Weighted cluster bounds for the extended Hubbard model of polyphenanthrene

An infinite chain of C4H2 units is modelled by one π orbital on each of the sites A, B, C, D (carbon). Each cell's bonds, with the far end's cell offset in brackets, are of four types:
  α: C–D, with t = 2.6
  β: A–B, with t = 2.4
  γ: A–C, D–B(1), with t = 2.2
  δ: B–A(1), with t = 2.2
Coordination numbers are 3 for A and B, and 2 for C and D.

  H = Σ_bonds [−t T_ij + V q_i q_j] + Σ_sites (U/2) q_i²,

with T_ij = Σ_σ (c†_iσ c_jσ + h.c.) and q_i = n_i − 1. Here V = 5 and U = 11. Energies are in eV. There is n = 1 electron per site, and e is the ground-state energy per site. How well do clusters of 2 to 8 sites bound e from below?

Bounds are rounded outwards (lower ones down, upper ones up), and levels are rounded down unless marked “about”. Unless stated otherwise, gaps and percentages come from the printed numbers.

Single bonds. Sharing each site's terms equally among its bonds writes H as a sum of two-site operators h.
  α, 1 per cell (1 = C, 2 = D): h = −2.6 T_12 + 5 q_1 q_2 + 2.75(q_1² + q_2²). With N = 0 to 4 electrons the lowest levels are 10.5, 0.15, −4.9561, 0.15 and 10.5.
  β, 1 per cell (1 = A, 2 = B): h = −2.4 T_12 + 5 q_1 q_2 + (11/6)(q_1² + q_2²). The levels are 26/3, −17/30, −2/3 − (2/15)√1321 ≥ −5.5128, −17/30 and 26/3.
  γ, 2 per cell (1 = A, 2 = C): h = −2.2 T_12 + 5 q_1 q_2 + (11/6) q_1² + 2.75 q_2². The levels are 115/12, 55/24 − (11/120)√601 ≥ 0.0444, −4.6133, 55/24 − (11/120)√601 ≥ 0.0444 and 115/12.
  δ, 1 per cell (1 = B, 2 = A): h = −2.2 T_12 + 5 q_1 q_2 + (11/6)(q_1² + q_2²). The levels are 26/3, −11/30, −2/3 − (2/15)√1114 ≥ −5.1169, −11/30 and 26/3.
The minima add, so e ≥ [−4.9561 − 5.5128 + 2 × (−4.6133) − 5.1169]/4 = −6.2031.

Upper bounds come from trial states. Uncorrelated sites, filled at random so as to minimize just the on-site terms, have energy 0. A Hartree–Fock state (densities that differ by up to 1.59 on equivalent sites) gives e ≤ −2.1308. Matrix-product states of bond dimension 16, 40 and 100 give e ≤ −2.1942, −2.2155 and −2.2197. A gap is the distance from a lower bound to −2.2197, relative to the energy 2.2197 gained over the uncorrelated sites.

Anderson's clusters. Averaging a ground state over the lattice's symmetries keeps its energy and gives equivalent terms equal means. The equivalent sites are A ~ B and C ~ D. So if a cluster operator h has the same total coefficient, for each type of term, as one cell of H, then 4e = ⟨h⟩, which is at least the lowest level λ of h over all sectors of particle number and Sᶻ. Particle–hole symmetry makes a chemical potential unnecessary. A cluster's means refer to the lowest state of h, or to a mixture if there are several. Several clusters (I, II, …) may share h, and then their λ add. In equal sharing, each of them counts once for every symmetric copy that it has per cell. The table gives the lower bound on e when each total is shared equally, and when the shares are optimized. Sites are named by position, so B1 is site B of cell 1.
row | sites | shape | bonds | largest sector | equal weights | optimized | gap | seconds
(a) | A0 C0 D0; A0 B0 A1; A0 B0 C0 | path; path; path | 1α 1γ; 1β 1δ; 1β 1γ | 9 | −3.8989 | −3.4195 | 54% | 0.2
(b) | B0 A1 B1 C1; A0 B0 C0 D0 | star; path | 1β 1γ 1δ; 1α 1β 1γ | 36 | −3.2980 | −2.7587 | 24% | 0.3
(c) | B0 A1 B1 C1; A0 C0 D0 B1 | star; path | 1β 1γ 1δ; 1α 2γ | 36 | −3.1296 | −2.7582 | 24% | 0.2
(d) | B0 A1 B1 C1 D1 | tree | 1α 1β 1γ 1δ | 100 | −2.9766 | −2.6395 | 19% | 0.2
(e) | A0 B0 A1 B1 C1 D1 | tree | 1α 2β 1γ 1δ | 400 | −3.2170 | −2.6395 | 19% | 0.9
(f) | A0 C0 D0 A1 B1 A2 | tree | 1α 1β 2γ 1δ | 400 | −2.7664 | −2.4835 | 12% | 0.6
(g) | A0 B0 C0 D0 A1 B1 C1 | 6-ring, one dangling site | 1α 2β 3γ 1δ | 1225 | −2.8593 | −2.5692 | 16% | 2
(h) | C0 D0 A1 B1 A2 B2 C2 | tree | 1α 2β 2γ 1δ | 1225 | −3.0221 | −2.5723 | 16% | 2
(i) | D0 A1 B1 C1 D1 A2 B2 C2 | 6-ring, two dangling sites | 1α 2β 4γ 1δ | 4900 | −2.8468 | −2.5562 | 15% | 11
With equal weights (e), (g), (h) and (i) each lose to some smaller cluster. Optimized, (b) with 4 sites beats every equal-weight row.

Number the sites as listed, from 1. Row (a) has bonds α 23, γ 12 in I, β 12, δ 23 in II and β 12, γ 13 in III. Its optimized weights round to
  h on I = −2.6 T_23 − 3.28 T_12 + 2.23 q_1² + 8.21 q_2² + 1.63 q_3² + 5 q_2 q_3 + 8.07 q_1 q_2.
  h on II = −1.68 T_12 − 2.2 T_23 + 0.98 q_1² + 3.81 q_2² + 2.17 q_3² + 3.28 q_1 q_2 + 5 q_2 q_3.
  h on III = −0.72 T_12 − 1.12 T_13 + 1.38 q_1² + 0.43 q_2² + 1.16 q_3² + 1.72 q_1 q_2 + 1.93 q_1 q_3.
With 0, 1, 2, … electrons the lowest levels are about 25.14, 2.56, −6.611, −6.609, −6.611, 2.56, 25.14 on I; 15.24, 2.03, −4.736, −4.735, −4.736, 2.03, 15.24 on II; 6.62, 0.96, −2.331, −2.334, −2.331, 0.96, 6.62 on III. The proved minima give e ≥ [−6.6107 − 4.7356 − 2.3337]/4 = −3.4200. A separate certificate, not shown, has less rounded coefficients, and its own minima over all particle numbers give −3.4195.

Row (b) has bonds β 23, γ 24, δ 12 in I and α 34, β 12, γ 13 in II. Its optimized weights round to
  h on I = −2.4 T_23 − 2.68 T_24 − 2.2 T_12 + 1.48 q_1² + 5.71 q_2² + 1.73 q_3² + 2.15 q_4² + 5 q_2 q_3 + 3.28 q_2 q_4 + 5 q_1 q_2.
  h on II = −2.6 T_34 − 1.72 T_13 + 2.08 q_1² + 6.57 q_3² + 2.28 q_4² + 5 q_3 q_4 + 6.72 q_1 q_3.
The levels are about 24.35, 4.10, −6.526, −6.34, −6.526, −6.34, −6.526, 4.10, 24.35 on I; 22.65, 3.50, −4.509, −4.509, −4.509, −4.509, −4.509, 3.50, 22.65 on II. The proved minima give e ≥ [−6.5259 − 4.5089]/4 = −2.7587.

Row (d) has bonds α 45, β 23, γ 24, δ 12. Its optimized weights round to
  h = −2.6 T_45 − 2.4 T_23 − 4.4 T_24 − 2.2 T_12 + 1.81 q_1² + 7.28 q_2² + 1.91 q_3² + 8.25 q_4² + 2.75 q_5² + 5 q_4 q_5 + 5 q_2 q_3 + 10 q_2 q_4 + 5 q_1 q_2.
The levels are about 47.00, 16.49, −2.07, −8.04, −10.557, −10.559, −10.557, −8.04, −2.07, 16.49, 47.00. The proved minimum gives e ≥ −10.5586/4 ≥ −2.6397. A separate certificate with less rounded coefficients gives −2.6395.

Row (f) has bonds α 23, β 45, γ 12 35, δ 56. In its certificate, h is the sum over rows of the coefficient times the average of the operators.
operators | equal share | mean at equal shares (uncertified) | optimized coefficient, rounded
T_ij on γ bonds, total −4.4:
  T_12 | 1/2 | 1.40 | −1.07
  T_35 | 1/2 | 0.68 | −3.33
q_i² on A and B, total 11:
  q_1² | 1/4 | 0.26 | 0.27
  q_4² | 1/4 | 0.30 | 2.52
  q_5² | 1/4 | 0.51 | 5.83
  q_6² | 1/4 | 0.24 | 2.38
q_i² on C and D, total 11:
  q_2² | 1/2 | 0.38 | 3.77
  q_3² | 1/2 | 0.26 | 7.23
q_i q_j on γ bonds, total 10:
  q_1 q_2 | 1/2 | −0.22 | 2.07
  q_3 q_5 | 1/2 | −0.12 | 7.93
The terms that leave no choice add −2.6 T_23 − 2.4 T_45 − 2.2 T_56 + 5 q_2 q_3 + 5 q_4 q_5 + 5 q_5 q_6.
The levels are about 47.00, 20.72, 3.78, −5.44, −9.934, −9.84, −9.934, −9.84, −9.934, −5.44, 3.78, 20.72, 47.00. The proved minimum gives e ≥ −9.9343/4 ≥ −2.4836. A separate certificate with less rounded coefficients gives −2.4835. Equal weights let ⟨T_12⟩ exceed ⟨T_35⟩ by 0.72, and the optimum brings both to about 0.86.

Reweighting (f) gains 0.2829, or 52% of its gap at equal weights. By the unrounded bounds of separate runs, reweighting only q_i² gives 51% of that gain, only T_ij gives 33% and only q_i q_j gives 6%. Reweighting all but q_i² gives 40%, all but T_ij gives 69% and all but q_i q_j gives 92%.

The gap 0.2638 of (f) splits among the terms of H by the difference of their uncertified means:
term | coefficient per site | mean in the bound | in the best trial state | part of the gap
T_ij on α bonds | −0.65 | 1.4038 | 1.4167 | −0.008
T_ij on β bonds | −0.6 | 1.0603 | 0.8699 | 0.114
T_ij on γ bonds | −1.1 | 0.8602 | 0.7320 | 0.141
T_ij on δ bonds | −0.55 | 0.9608 | 0.7026 | 0.142
q_i² on A and B | 2.75 | 0.5869 | 0.7120 | 0.344
q_i² on C and D | 2.75 | 0.4919 | 0.5803 | 0.243
q_i q_j on α bonds | 1.25 | −0.3859 | −0.5012 | −0.144
q_i q_j on β bonds | 1.25 | −0.4416 | −0.5731 | −0.164
q_i q_j on γ bonds | 2.5 | −0.3434 | −0.4467 | −0.258
q_i q_j on δ bonds | 1.25 | −0.4271 | −0.5437 | −0.146

Result: −2.4835 ≤ e ≤ −2.2197 eV, a gap of 12%. The lower bound comes from the separate certificate for row (f). The best mean-field energy found, −2.1308, is too high by 0.0889 to 0.3527.